Where Temple's bound loses for ¹A₁′, ³E′ and ¹E′ in two electrons on three charges 5/4 (equilateral triangle, R = 2.5 bohr)

Two electrons move in the continuum around fixed point charges: X(1), X(2) and X(3) form an equilateral triangle of side R, where R = 2.5. In atomic units Ĥ = h₁ + h₂ + 1/r₁₂, with h = −∇²/2 − (5/4)/r_X(1) − (5/4)/r_X(2) − (5/4)/r_X(3). Energies omit the Coulomb energy among the centres, 3·(25/16)/2.5 = 1.875. The point group is D3h, with X(1) at (1.44, 0, 0), X(2) at (−0.72, 1.25, 0) and X(3) at (−0.72, −1.25, 0). In each of the sectors ¹A₁′ (totally symmetric), ³E′ (transforming like x) and ¹E′, the levels are E₀ ≤ E₁ ≤ …, with each multiplet counted once. How is a trial function's residual spread over kinetic energy, and what does weighting it gain?

Bounds are rounded outwards (lower ones and ρ down, upper ones up), and gaps and percentages come from the printed numbers. Gaps, w and w·m are rounded up, and shares of ‖r‖² down.

Certified lower bounds on the levels of h include −2.0149 (1a₁′), −1.5885 (1e′), −0.8681 (2a₁′), −0.8357 (2e′) and −0.6694 (3e′). Their sums bound the levels of Ĥ, as the repulsion is positive. Bazley's projection, 1/r₁₂ ≥ (Q r₁₂ Q)⁻¹ with Q spanned by the pairs of 39 orbitals, restores part of it:

sector | some low configurations without repulsion | Bazley's E₀ ≥ | Bazley's E₁ ≥
¹A₁′ | (1a₁′)² −4.0298, (1e′)² −3.1770, 1a₁′ 2a₁′ −2.8830 | −3.4920 | −2.5883
³E′ | 1a₁′ 1e′ −3.6034, 1a₁′ 2e′ −2.8506, 1a₁′ 3e′ −2.6843 | −3.2076 | −2.5184
¹E′ | 1a₁′ 1e′ −3.6034, (1e′)² −3.1770, 1a₁′ 2e′ −2.8506 | −3.0382 | −2.6789

For a normalized ψ of K symmetrized correlated Gaussians, λ = ⟨Ĥ⟩ is an upper bound and r = (Ĥ − λ)ψ is the residual. If λ < ρ ≤ E₁, then (Ĥ − E₀)(Ĥ − ρ) ≥ 0, which gives Temple's E₀ ≥ λ − ‖r‖²/(ρ − λ). Even with half its kinetic energy, h is certified to stay above −2.9. So with T the electrons' kinetic energy and any s > 0, Ĥ + c ≥ (T + s)/2 for c = 5.8 + s/2. Dividing the product by Ĥ + c discounts the residual's short wavelengths, and gives the weighted bound E₀ ≥ λ − μ(ρ + c)/(ρ − λ) for a certified μ ≥ 2⟨r|(T + s)⁻¹|r⟩. Both norms are rounded up far enough to cover the rounding of λ.

Both norms come from m(t) = ⟨r|exp(−tT)|r⟩, in which kinetic energies above about 1/t are damped: ‖r‖² = m(0), and μ must be at least 2∫exp(−st)m(t)dt over t > 0. That integrand is convex, so trapezoids overestimate it, and any μ ≥ Σ w·m will do. The weight w is exp(−st) times the lengths of the intervals beside t, with 2/s for the unbounded one. Each sector's first table has m for several bases, and that sum for the largest, all rounded up. Its second compares some smaller bases' gaps with their error, estimated by the height δ of their λ above the best one.

¹A₁′ has ρ = −2.589, s = 1 and c = 6.3:

t | m, K = 8 | m, K = 32 | m, K = 128 | w | w·m
0 | 0.439 | 0.0787 | 0.0124 | 5.00×10⁻⁶ | 6.20×10⁻⁸
5×10⁻⁶ | not computed | not computed | 0.000866 | 2.00×10⁻⁵ | 1.74×10⁻⁸
2×10⁻⁵ | not computed | not computed | 0.000326 | 9.50×10⁻⁵ | 3.10×10⁻⁸
0.0001 | not computed | 0.0101 | 9.34×10⁻⁵ | 0.000480 | 4.49×10⁻⁸
0.0005 | 0.183 | 0.00406 | 3.06×10⁻⁵ | 0.00190 | 5.82×10⁻⁸
0.002 | 0.0789 | 0.00151 | 1.16×10⁻⁵ | 0.00949 | 1.11×10⁻⁷
0.01 | 0.0265 | 0.000422 | 3.59×10⁻⁶ | 0.0476 | 1.71×10⁻⁷
0.05 | 0.00728 | 0.000116 | 9.43×10⁻⁷ | 0.181 | 1.71×10⁻⁷
0.2 | 0.00151 | 2.57×10⁻⁵ | 1.76×10⁻⁷ | 0.778 | 1.37×10⁻⁷
1 | 0.000157 | 2.07×10⁻⁶ | 1.50×10⁻⁸ | 1.04 | 1.56×10⁻⁸

The sum is at most 8.20×10⁻⁷. With μ = 8.20×10⁻⁷ and λ = −3.48059512 the gap is 8.20×10⁻⁷·3.711/0.89159512 ≤ 0.00000342, against Temple's 0.0124/0.89159512 ≤ 0.0140. So E₀ ∈ [−3.48059854, −3.48059512].

K | λ | δ | ‖r‖² | μ | Temple gap/δ | weighted gap/δ
2 | −3.448 | 0.0326 | 1.20 | 0.0717 | 43 | 9.5
4 | −3.467 | 0.0136 | 0.785 | 0.0270 | 66 | 8.4
8 | −3.4784 | 0.00220 | 0.439 | 0.00524 | 224 | 9.9
16 | −3.48021 | 0.000385 | 0.265 | 0.000969 | 772 | 10
32 | −3.480559 | 3.61×10⁻⁵ | 0.0787 | 9.80×10⁻⁵ | 2445 | 11

³E′ has ρ = −2.519, s = 1 and c = 6.3:

t | m, K = 16 | m, K = 64 | m, K = 256 | w | w·m
0 | 0.327 | 0.0612 | 0.0125 | 5.00×10⁻⁶ | 6.25×10⁻⁸
5×10⁻⁶ | not computed | not computed | 0.000587 | 2.00×10⁻⁵ | 1.18×10⁻⁸
2×10⁻⁵ | not computed | 0.0125 | 0.000178 | 9.50×10⁻⁵ | 1.70×10⁻⁸
0.0001 | not computed | 0.00394 | 5.15×10⁻⁵ | 0.000480 | 2.48×10⁻⁸
0.0005 | 0.0784 | 0.00115 | 2.02×10⁻⁵ | 0.00190 | 3.84×10⁻⁸
0.002 | 0.0300 | 0.000408 | 8.60×10⁻⁶ | 0.00949 | 8.17×10⁻⁸
0.01 | 0.0101 | 0.000122 | 2.95×10⁻⁶ | 0.0476 | 1.41×10⁻⁷
0.05 | 0.00290 | 3.41×10⁻⁵ | 8.22×10⁻⁷ | 0.181 | 1.49×10⁻⁷
0.2 | 0.000755 | 7.35×10⁻⁶ | 1.69×10⁻⁷ | 0.778 | 1.32×10⁻⁷
1 | 5.46×10⁻⁵ | 5.28×10⁻⁷ | 1.15×10⁻⁸ | 1.04 | 1.20×10⁻⁸

The sum is at most 6.71×10⁻⁷. With μ = 6.71×10⁻⁷ and λ = −3.20358530 the gap is 6.71×10⁻⁷·3.781/0.68458530 ≤ 0.00000371, against Temple's 0.0125/0.68458530 ≤ 0.0183. So E₀ ∈ [−3.20358901, −3.20358530].

K | λ | δ | ‖r‖² | μ | Temple gap/δ | weighted gap/δ
2 | −3.143 | 0.0606 | 1.45 | 0.116 | 38 | 12
4 | −3.187 | 0.0166 | 0.921 | 0.0315 | 83 | 11
8 | −3.1981 | 0.00549 | 0.623 | 0.0117 | 167 | 12
32 | −3.20347 | 0.000115 | 0.148 | 0.000272 | 1880 | 13
64 | −3.203574 | 1.13×10⁻⁵ | 0.0612 | 2.87×10⁻⁵ | 7911 | 14

¹E′ has ρ = −2.679, s = 1 and c = 6.3:

t | m, K = 16 | m, K = 64 | m, K = 256 | w | w·m
0 | 0.412 | 0.0719 | 0.0118 | 5.00×10⁻⁶ | 5.90×10⁻⁸
5×10⁻⁶ | not computed | not computed | 0.000533 | 2.00×10⁻⁵ | 1.07×10⁻⁸
2×10⁻⁵ | not computed | not computed | 0.000192 | 9.50×10⁻⁵ | 1.83×10⁻⁸
0.0001 | not computed | 0.00763 | 5.88×10⁻⁵ | 0.000480 | 2.83×10⁻⁸
0.0005 | 0.134 | 0.00255 | 2.16×10⁻⁵ | 0.00190 | 4.11×10⁻⁸
0.002 | 0.0514 | 0.000855 | 9.69×10⁻⁶ | 0.00949 | 9.20×10⁻⁸
0.01 | 0.0154 | 0.000243 | 3.66×10⁻⁶ | 0.0476 | 1.75×10⁻⁷
0.05 | 0.00446 | 6.72×10⁻⁵ | 1.02×10⁻⁶ | 0.181 | 1.85×10⁻⁷
0.2 | 0.00121 | 1.50×10⁻⁵ | 2.03×10⁻⁷ | 0.778 | 1.58×10⁻⁷
1 | 0.000120 | 1.27×10⁻⁶ | 1.46×10⁻⁸ | 1.04 | 1.52×10⁻⁸

The sum is at most 7.83×10⁻⁷. With μ = 7.83×10⁻⁷ and λ = −3.02325242 the gap is 7.83×10⁻⁷·3.621/0.34425242 ≤ 0.00000824, against Temple's 0.0118/0.34425242 ≤ 0.0343. So E₀ ∈ [−3.02326066, −3.02325242].

K | λ | δ | ‖r‖² | μ | Temple gap/δ | weighted gap/δ
2 | −2.956 | 0.0673 | 1.56 | 0.119 | 84 | 23
4 | −2.996 | 0.0273 | 1.07 | 0.0499 | 124 | 21
16 | −3.0217 | 0.00155 | 0.412 | 0.00356 | 776 | 24
32 | −3.02304 | 0.000212 | 0.164 | 0.000554 | 2249 | 28
64 | −3.023230 | 2.24×10⁻⁵ | 0.0719 | 6.06×10⁻⁵ | 9325 | 28

At most 2.72 m(t) of ‖r‖² can lie at kinetic energies T < 1/t, so the rest lies higher. That share is shown for the largest basis, using a lower bound on its ‖r‖². The table also gives the factors by which the error and the two norms fall as K grows, and the enclosure's width relative to the ionization energy (the ion's ground energy, from a separate trial function, less this level's upper bound: −2.014 + 3.480 = 1.466 for ¹A₁′, −2.014 + 3.203 = 1.189 for ³E′, −2.014 + 3.023 = 1.009 for ¹E′).

sector | share of ‖r‖² | K | δ falls by | μ by | ‖r‖² by | width | seconds for the largest basis
¹A₁′ | 1 − 2.72·0.000866/0.0123 ≥ 80% at T > 200000 | 8 → 32 | 61 | 53 | 5.6 | 0.00023% | 31
³E′ | 1 − 2.72·0.000587/0.0124 ≥ 87% at T > 200000 | 8 → 64 | 486 | 408 | 10 | 0.00031% | 110
¹E′ | 1 − 2.72·0.000533/0.0117 ≥ 87% at T > 200000 | 16 → 64 | 69 | 59 | 5.7 | 0.00082% | 96